From DQG towards DQG+T1+T2, one inequality at a time: SiNSi, (5e, 6o)

The model geometry is linear, with these bond lengths in Å: each Si–N 1.64. H is the Coulomb Hamiltonian of 5 electrons in the 6 natural orbitals of a ²B₃g CASSCF/cc-pVDZ solution, with 15 inner orbitals (6 ag, 1 b₂g, 1 b₃g, 5 b₁u, 1 b₂u, 1 b₃u) kept full. This finite model is defined by its integrals in double precision, and its lower bounds say nothing about the continuum.

Orbitals (D2h labels; main atomic weights):
1 (b₃u): π(Si–N); N 2p 71%, Si 3p 27%
2 (b₂u): π(Si–N); N 2p 67%, Si 3p 32%
3 (b₃g): nonbonding π; Si 3p 99%
4 (b₂u): π*(Si–N); Si 3p 64%, N 2p 34%
5 (b₃u): π*(Si–N); Si 3p 59%, N 2p 27%, non-valence 14%
6 (b₂g): nonbonding π; Si 3p 83%, non-valence 17%

The determinant Φ with occupations |221000⟩ and unpaired spins up lies at −632.2582 hartree. E is H's lowest doublet eigenvalue, in millihartree (mEh) from there, and −E will be called the correlation energy. Starting from the DQG lower bound, how much does each short violated inequality of type T1 or T2 buy?

Energy bounds are rounded outwards (lower ones down, upper ones up). The gaps and percentages that follow come from the printed numbers.

⟨H⟩ is linear in the one- and two-electron density matrices (the moments), so its minimum under conditions that every state obeys is a lower bound, here certified in interval arithmetic. The minimizing moments are called the optimum. With annihilators a, occupations n = a†a and their total N, ⟨B†B⟩ ≥ 0 for any linear combination B of monomials aa (D), a†a† (Q) or a†a (G). For aaa (T1) or a†aa (T2), the three-electron terms cancel in ⟨B†B + BB†⟩ ≥ 0. With S_z = S = 1/2, the sum rules are ⟨X(N↑ − 3)⟩ = ⟨X(N↓ − 2)⟩ = ⟨XS₊⟩ = 0 for X = 1 or a†a.

Full CI (51 ²B₃g functions) gives a state Ψ with the leading weights |221000⟩ 0.925, |211100⟩ 0.020, |111110⟩ 0.017, |201200⟩ 0.015, |021020⟩ 0.0091, |120101⟩ 0.0069 and occupations 1.946, 1.929, 0.995, 0.076, 0.038, 0.016. Ψ proves E ≤ −70.184 and is numerically exact, so a lower bound's gap to that is its own slack. DQG gives E ≥ −75.98, a gap of 8.3% of the correlation energy, and DQG+T1+T2 gives E ≥ −70.696 (0.73%, in 2.1 s). Each step below finds a few monomials that expose a violation in the last optimum, imposes the condition on all their combinations (a small block of its matrix), and minimizes again. Progress is given as a share of the way from DQG to DQG+T1+T2. Moments are uncertified, and those of the DQG optimum include the occupations 1.938, 1.915, 0.989, 0.081, 0.044, 0.031.

Step 1. The optimum violates T2 on orbitals 1 [π(Si–N)], 3 [nonbonding π] and 4 [π*(Si–N)]. For B = a†₁↑a₄↑a₃↑ (braces are anticommutators), {B†, B} = (1−n₁↑)n₃↑n₄↑ + n₁↑(1−n₃↑)(1−n₄↑) = n₁↑ − n₁↑n₃↑ − n₁↑n₄↑ + n₃↑n₄↑ has the mean 0.005 in Ψ, but −0.006 in that optimum. Then E ≥ −75.89, up by 0.09, and 1.7% of the way.

Step 2. The optimum violates T2 on orbitals 2 [π(Si–N)], 3 [nonbonding π] and 4 [π*(Si–N)]. Take B₁ = a†₄↓a₃↑a₂↑ and B₂ = a†₂↓a₄↑a₃↑.
rounded mean of | Ψ | after step 1
{B₁†, B₁} = n₂↑n₃↑(1−n₄↓) + (1−n₂↑)(1−n₃↑)n₄↓ = n₄↓ + n₂↑n₃↑ − n₂↑n₄↓ − n₃↑n₄↓ | 0.940 | 0.940
{B₂†, B₂} = (1−n₂↓)n₃↑n₄↑ + n₂↓(1−n₃↑)(1−n₄↑) | 0.016 | 0.014
{B₁†, B₂} = [n₃↑ + (1−n₃↑)]a†₂↑a†₂↓a₄↓a₄↑ = a†₂↑a†₂↓a₄↓a₄↑ | −0.120 | −0.135
In the last column the cross term's size exceeds the Cauchy–Schwarz limit √(0.940×0.014) = 0.115. For B = B₁ + 6B₂, ⟨B†B + BB†⟩ = 0.940 + 36×0.014 − 12×0.135 = −0.176, against 0.076 in Ψ. Then E ≥ −75.85, up by 0.04, and 2.5% of the way.

Step 3. The optimum violates T1 on orbitals 1 [π(Si–N)], 5 [π*(Si–N)] and 6 [nonbonding π]. Take B₁ = a₆↑a₅↓a₅↑ and B₂ = a₆↑a₁↓a₁↑.
rounded mean of | Ψ | after step 2
{B₁†, B₁} = n₅↑n₅↓n₆↑ + (1−n₅↑)(1−n₅↓)(1−n₆↑) = 1 − n₅↑ − n₅↓ − n₆↑ + n₅↑n₅↓ + n₅↑n₆↑ + n₅↓n₆↑ | 0.965 | 0.965
{B₂†, B₂} = n₁↑n₁↓n₆↑ + (1−n₁↑)(1−n₁↓)(1−n₆↑) | 0.010 | 0.007
{B₁†, B₂} = [n₆↑ + (1−n₆↑)]a†₅↑a†₅↓a₁↓a₁↑ = a†₅↑a†₅↓a₁↓a₁↑ | −0.097 | −0.111
In the last column the cross term's size exceeds the Cauchy–Schwarz limit √(0.965×0.007) = 0.082. For B = B₁ + 7B₂, ⟨B†B + BB†⟩ = 0.965 + 49×0.007 − 14×0.111 = −0.246, against 0.097 in Ψ. Then E ≥ −75.77, up by 0.08, and 4.0% of the way.

Step 4. The optimum violates T1 on orbitals 1 [π(Si–N)], 5 [π*(Si–N)] and 6 [nonbonding π]. For B = a₆↑a₅↑a₁↑, {B†, B} = n₁↑n₅↑n₆↑ + (1−n₁↑)(1−n₅↑)(1−n₆↑) = 1 − n₁↑ − n₅↑ − n₆↑ + n₁↑n₅↑ + n₁↑n₆↑ + n₅↑n₆↑ has the mean 0.001 in Ψ, but −0.004 in that optimum. Then E ≥ −75.65, up by 0.12, and 6.2% of the way.

Step 5. The optimum violates T2 on orbitals 1 [π(Si–N)] and 4, 5 [π*(Si–N)]. For B = a†₄↓a₅↑a₁↑, {B†, B} = n₁↑(1−n₄↓)n₅↑ + (1−n₁↑)n₄↓(1−n₅↑) = n₄↓ − n₁↑n₄↓ + n₁↑n₅↑ − n₄↓n₅↑ has the mean 0.001 in Ψ, but −0.003 in that optimum. Then E ≥ −75.56, up by 0.09, and 7.9% of the way.

Step 6. The optimum violates T1 on orbitals 1, 2 [π(Si–N)], 3 [nonbonding π] and 4, 5 [π*(Si–N)]. Take B₁ = a₃↑a₂↑a₁↑ and B₂ = a₅↑a₄↑a₃↑.
rounded mean of | Ψ | after step 5
{B₁†, B₁} = n₁↑n₂↑n₃↑ + (1−n₁↑)(1−n₂↑)(1−n₃↑) = 1 − n₁↑ − n₂↑ − n₃↑ + n₁↑n₂↑ + n₁↑n₃↑ + n₂↑n₃↑ | 0.932 | 0.936
{B₂†, B₂} = n₃↑n₄↑n₅↑ + (1−n₃↑)(1−n₄↑)(1−n₅↑) | 0.004 | −0.001
{B₁†, B₂} = [n₃↑ + (1−n₃↑)]a†₁↑a†₂↑a₅↑a₄↑ = a†₁↑a†₂↑a₅↑a₄↑ | −0.054 | −0.056
The last column's −0.001 for B₂ is already impossible, and the cross term makes it worse. For B = B₁ + 10B₂, ⟨B†B + BB†⟩ = 0.936 − 100×0.001 − 20×0.056 = −0.284, against 0.252 in Ψ. Then E ≥ −75.50, up by 0.06, and 9.1% of the way.

Step 7. The optimum violates T2 on orbitals 1 [π(Si–N)], 3 [nonbonding π], 4, 5 [π*(Si–N)] and 6 [nonbonding π]. Take B₁ = a†₁↓a₆↓a₅↑, B₂ = a†₃↑a₅↑a₄↑ and B₃ = a†₆↑a₅↑a₁↑.
rounded mean of | Ψ | after step 6
{B₁†, B₁} = (1−n₁↓)n₅↑n₆↓ + n₁↓(1−n₅↑)(1−n₆↓) = n₁↓ − n₁↓n₅↑ − n₁↓n₆↓ + n₅↑n₆↓ | 0.964 | 0.963
{B₂†, B₂} = (1−n₃↑)n₄↑n₅↑ + n₃↑(1−n₄↑)(1−n₅↑) | 0.937 | 0.937
{B₃†, B₃} = n₁↑n₅↑(1−n₆↑) + (1−n₁↑)(1−n₅↑)n₆↑ | 0.008 | 0.006
{B₁†, B₂} = [n₅↑ + (1−n₅↑)]a†₃↑a†₆↓a₄↑a₁↓ = a†₃↑a†₆↓a₄↑a₁↓ | 0.006 | 0.009
{B₁†, B₃} = −[n₅↑ + (1−n₅↑)]a†₆↑a†₆↓a₁↓a₁↑ = −a†₆↑a†₆↓a₁↓a₁↑ | 0.057 | 0.082
{B₂†, B₃} = −[n₅↑ + (1−n₅↑)]a†₄↑a†₆↑a₃↑a₁↑ = −a†₄↑a†₆↑a₃↑a₁↑ | 0.052 | 0.061
For B = B₁ + B₂ − 10B₃, the last column gives ⟨B†B + BB†⟩ = 0.963 + 0.937 + 100×0.006 + 2×0.009 − 20×0.082 − 20×0.061 = −0.342, against 0.533 in Ψ. Then E ≥ −75.29, up by 0.21, and 13% of the way.

Step 8. The optimum violates T1 on orbitals 2 [π(Si–N)], 3 [nonbonding π] and 4 [π*(Si–N)]. Take B₁ = a₃↑a₂↓a₂↑ and B₂ = a₄↓a₄↑a₃↑.
rounded mean of | Ψ | after step 7
{B₁†, B₁} = n₂↑n₂↓n₃↑ + (1−n₂↑)(1−n₂↓)(1−n₃↑) = 1 − n₂↑ − n₂↓ − n₃↑ + n₂↑n₂↓ + n₂↑n₃↑ + n₂↓n₃↑ | 0.9379 | 0.9366
{B₂†, B₂} = n₃↑n₄↑n₄↓ + (1−n₃↑)(1−n₄↑)(1−n₄↓) | 0.0161 | 0.0171
{B₁†, B₂} = [n₃↑ + (1−n₃↑)]a†₂↑a†₂↓a₄↓a₄↑ = a†₂↑a†₂↓a₄↓a₄↑ | −0.1199 | −0.1325
In the last column the cross term's size exceeds the Cauchy–Schwarz limit √(0.9366×0.0171) = 0.1266. For B = B₁ + 6B₂, ⟨B†B + BB†⟩ = 0.9366 + 36×0.0171 − 12×0.1325 = −0.0378, against 0.0787 in Ψ. Then E ≥ −75.28, up by 0.01, and 13% of the way.

Some later steps, taken in the same way:
step | type | the block's lowest eigenvalue | E ≥ | of the way | gap over −E
10 | T2 | −0.0020 | −75.23 | 14% | 7.2%
15 | T1 | −0.00095 | −75.13 | 16% | 7.0%
20 | T2 | −0.00090 | −75.03 | 18% | 6.9%
30 | T2 | −0.0015 | −74.87 | 21% | 6.7%
40 | T2 | −0.00065 | −74.73 | 24% | 6.5%

At step 10, withdrawing the block of step 1, 2, 3, 4, 5, 6, 7 or 8 would cost under 0.01, 0.01, 0.04, 0.42, 0.05, 0.05, 0.17 or 0.01 mEh. After step 40, the whole matrices still have an eigenvalue of −0.0041 in T1 and −0.0069 in T2.